Weighted clusters for the mixed-spin (1, 1/2) Heisenberg model on a 2/9-depleted simple cubic lattice, J = (1, 0.5, −0.8)

Spins 1 (A sites) and 1/2 (B sites) sit on an infinite simple cubic lattice with 2/9 of its sites removed. Its 3D cell has seven sites (A, B1 to B6), and B2(0,−1,0) is B2 shifted by (0,−1,0) cells. Each cell's 15 bonds form three symmetry classes:
class 1, J₁ = 1: A–B1, A–B2(0,−1,0), A–B3, A–B4(1,0,0), A–B5, A–B6(0,0,1) (making six-arm stars)
class 2, J₂ = 0.5: B1–B4, B1–B6(0,1,1), B2–B3, B2–B5(1,1,0), B3–B4(1,0,−1), B5–B6 (making hexagons)
class 3, J₃ = −0.8: B1–B2, B3–B6, B4–B5 (making dimers)
H = Σ J Sᵢ·Sⱼ counts each bond once, with ħ = 1. Bound the ground-state energy per site, e.

Bounds are rounded outwards (lower ones down, upper ones up). Unless stated otherwise, gaps and percentages come from the printed numbers.

Let c₁, c₂, c₃ be the means of ⟨S·S⟩ over each class. Then e = (6/7)c₁ + (3/7)c₂ − (12/35)c₃. Adding angular momenta shows −c₃ ≥ −1/4 on a bond, c₁ + 2c₂ ≥ −3/2 on a three-arm star (B1, B4, B6(0,1,1), A) and 6c₁ ≥ −4 on a six-arm star (A, B1, B3, B5, B2(0,−1,0), B4(1,0,0), B6(0,0,1)). Multiplying by 12/35, 3/14 and 3/28 and summing gives e ≥ −0.8358.

Any state bounds e from above. These repeat a unit along the given cell vectors, perhaps with commuting or disjoint gates on top, so that interval arithmetic can evaluate them on the infinite lattice.
optimized unit | repeated by | e ≤
28 unentangled spins | (1,1,1) (1,1,−1) (1,−1,−1) | −0.4604
21 spins with 45 commuting gates exp(−iθSᶻSᶻ), one a bond, in local axes | (1,1,−1) (1,−1,0) (0,1,1) | −0.5939
two 14-site clusters | (1,1,1) (1,1,−1) (1,−1,−1) | −0.5982
one 14-site cluster joined by two 4-site and two 3-site gates | (1,0,−1) (0,1,1) (0,1,−1) | −0.6137

For Anderson's cluster bound, spread one cell's total couplings, 6 for c₁, 3 for c₂ and −2.4 for c₃, over the matching terms in a cluster, to make an operator W. Averaged over its symmetry copies, ⟨W⟩ = 7e in the ground state, so e ≥ λ/7 for its lowest eigenvalue λ. The weights can be tuned, and other terms added with weights that cancel over equivalent places, since neither changes that average. These are six of 47 clusters tried with tuned weights, each the best trade-off of bound and simplicity in its size range, except V, picked as a weaker contrast:
I, B1 with three of its four neighbours and two further sites: B1, A, B2, B4, B3, B5
II, a class-1 bond with six of its eight neighbours: A, B1, B2, B3, B4, B5, B4(1,0,0), B6(0,1,1)
III, a class-1 bond with its eight neighbours: A, B1, B2, B3, B4, B5, B4(1,0,0), B6(0,0,1), B2(0,−1,0), B6(0,1,1)
IV, a class-1 bond with its eight neighbours and three further sites: A, B1, B2, B3, B4, B5, B4(1,0,0), B6(0,0,1), B2(0,−1,0), B6(0,1,1), B3(0,0,1), B1(0,−1,0), B5(1,0,0)
V, A with its six neighbours and six further sites: A, B1, B3, B5, B2(0,−1,0), B4(1,0,0), B6(0,0,1), B2, B4, B6, B1(0,−1,0), B3(0,0,1), B5(1,0,0)
VI, a class-3 bond with its six neighbours and six further sites: B1, B2, A, A(0,1,0), B3, B6(0,1,1), B4, B5(1,1,0), B5, B4(1,1,0), B6, B3(0,1,1), B4(1,0,0), B5(0,1,0)

The table has certified lower bounds on e, with the number of free weights in brackets. The gap is from a row's best bound to the best trial state's energy, relative to that energy's magnitude, 0.6137.
cluster | sites | bonds by class | equal weights | tuned weights | added pair terms | added four-site terms | gap | seconds
I | 6 | 3+2+2 | −0.8202 | −0.7992 (4) | −0.7836 (8) | −0.7830 (22) | 28% | 0.1
II | 8 | 4+3+2 | −0.7953 | −0.7537 (6) | −0.7334 (12) | −0.7328 (26) | 19% | 0.3
III | 10 | 6+3+2 | −0.7571 | −0.7053 (8) | −0.6676 (26) | not run | 8.8% | 0.6
IV | 13 | 6+6+5 | −0.6936 | −0.6760 (14) | −0.6604 (54) | not run | 7.6% | 10
V | 13 | 6+6+6 | −0.6899 | none free | none free | none free | 12% | 0.6
VI | 14 | 8+6+5 | −0.7559 | −0.7241 (7) | −0.7197 (16) | not run | 17% | 13
On IV, tuned weights close 22% of the gap from −0.6936 and added pair terms 20%. The 13 sites of IV beat the 14 of VI by 0.0593.

Number the sites of IV from 1 to 13. Each row's terms share its weight evenly.
for | terms | equal weight | mean in a ground state of that W | tuned weight
c₁ | 1–2 | 1 | −0.440 | 1.443
c₁ | 1–4 | 1 | −0.691 | 0.865
c₁ | 1–6 | 1 | −0.744 | 0.782
c₁ | 1–7 | 1 | −0.537 | 0.97
c₁ | 1–8 | 1 | −0.537 | 0.97
c₁ | 1–9 | 1 | −0.537 | 0.97
c₂ | 2–5 | 0.5 | −0.164 | 0.888
c₂ | 2–10 | 0.5 | −0.575 | 0.739
c₂ | 3–4 | 0.5 | −0.279 | 0.359
c₂ | 7–11 | 0.5 | −0.566 | 0.338
c₂ | 8–12 | 0.5 | −0.566 | 0.338
c₂ | 9–13 | 0.5 | −0.566 | 0.338
c₃ | 2–3 | −0.48 | 0.089 | −0.487
c₃ | 5–6 | −0.48 | 0.121 | −0.6
c₃ | 7–13 | −0.48 | −0.062 | −0.438
c₃ | 8–11 | −0.48 | −0.062 | −0.438
c₃ | 9–12 | −0.48 | −0.062 | −0.437
Equal weights let c₁ be −0.744 on 1–6 but −0.440 on the equivalent 1–2. Tuning gives these two terms the weights 0.78 and 1.4, and both means become −0.605 in a mixture of the tuned W's lowest states. For total Sᶻ = 0, 1, 2, 3, 4, W's lowest levels are −4.7320, −4.7320, −4.6601, −4.6055, −4.4677, and no other sector goes below the least of them. With these rounded weights, interval Cholesky factorization proves W ≥ −4.7320, so e ≥ −0.6760.

That optimum still tells apart operators that the lattice makes equivalent. Added terms equalize the sets (a), (b) and (c) in turn, each the best of up to four tried, using 14 of the 40 further free weights.
set | added terms | mean just before its turn | weight
(a) | S·S on 2–4 | 0.163 | 0.225
(a) | S·S on 2–6 | 0.141 | −1.223
(a) | S·S on 3–10 | 0.061 | −0.693
(a) | S·S on 4–6 | 0.225 | 0.864
(a) | S·S on 7–8 | 0.158 | 0.274
(a) | S·S on 7–9 | 0.158 | 0.276
(a) | S·S on 8–9 | 0.158 | 0.277
(b) | S·S on 3–6 | −0.138 | 0.181
(b) | S·S on 4–5 | −0.253 | −0.025
(b) | S·S on 7–12 | −0.173 | −0.052
(b) | S·S on 8–13 | −0.174 | −0.052
(b) | S·S on 9–11 | −0.173 | −0.052
(c) | S·S on 1–3 | 0.331 | 0.074
(c) | S·S on 1–5 | 0.378 | 0.409
(c) | S·S on 1–11 | 0.336 | −0.162
(c) | S·S on 1–12 | 0.336 | −0.16
(c) | S·S on 1–13 | 0.336 | −0.161
The 17 earlier weights are now 1.675, 0.946, 0.771, 0.869, 0.87, 0.869, 1.489, 1.245, 0.145, 0.041, 0.04, 0.04, −0.951, −0.658, −0.264, −0.265, −0.262. With this rounding, W ≥ −4.6618, so e ≥ −0.6660, a gain of 0.01. With unrounded weights, the three steps bring 64%, 22% and 14% of the gain. The table's −0.6604 comes from a separate certificate, with all 54 free weights tuned to seven decimals.

The best lower bound is the table's entry for IV with added pair terms, whose certificate isn't printed. So −0.6604 ≤ e ≤ −0.6137, which is 0.1533 to 0.2000 below the unentangled state's −0.4604. Diagonalizing 14 sites with periods (1,0,−1) (0,1,1) (0,1,−1) gives an uncertified −0.6495.
uncertified mean | optimum of cluster IV | best trial state | difference × coefficient in e
c₁ | −0.6103 | −0.6384 | −0.0241
c₂ | −0.3628 | −0.2840 | 0.0338
c₃ | −0.0531 | −0.1609 | 0.0370
The last column adds up to 0.0467, which is cluster IV's gap.

Retuning cluster IV, without added terms, at other values of J₃ gives these bounds, beside its uncertified means:
J₃ | e ≥ | c₁ | c₂ | c₃
−1.4 | −0.6815 | −0.57 | −0.37 | 0.07
−1.2 | −0.6770 | −0.58 | −0.38 | 0.04
−1 | −0.6749 | −0.59 | −0.39 | 0.01
−0.6 | −0.6821 | −0.62 | −0.41 | −0.11
−0.4 | −0.6937 | −0.64 | −0.41 | −0.16
0 | −0.7272 | −0.65 | −0.40 | −0.24
Used as a trial state at another J₃, the original ground state has energy e + ((3/7)c₃)(J₃ + 0.8), which can't be below that row's bound. Since e ≤ −0.6137, J₃ = 0 gives c₃ ≥ (−0.7272 + 0.6137)/(12/35) ≥ −0.332.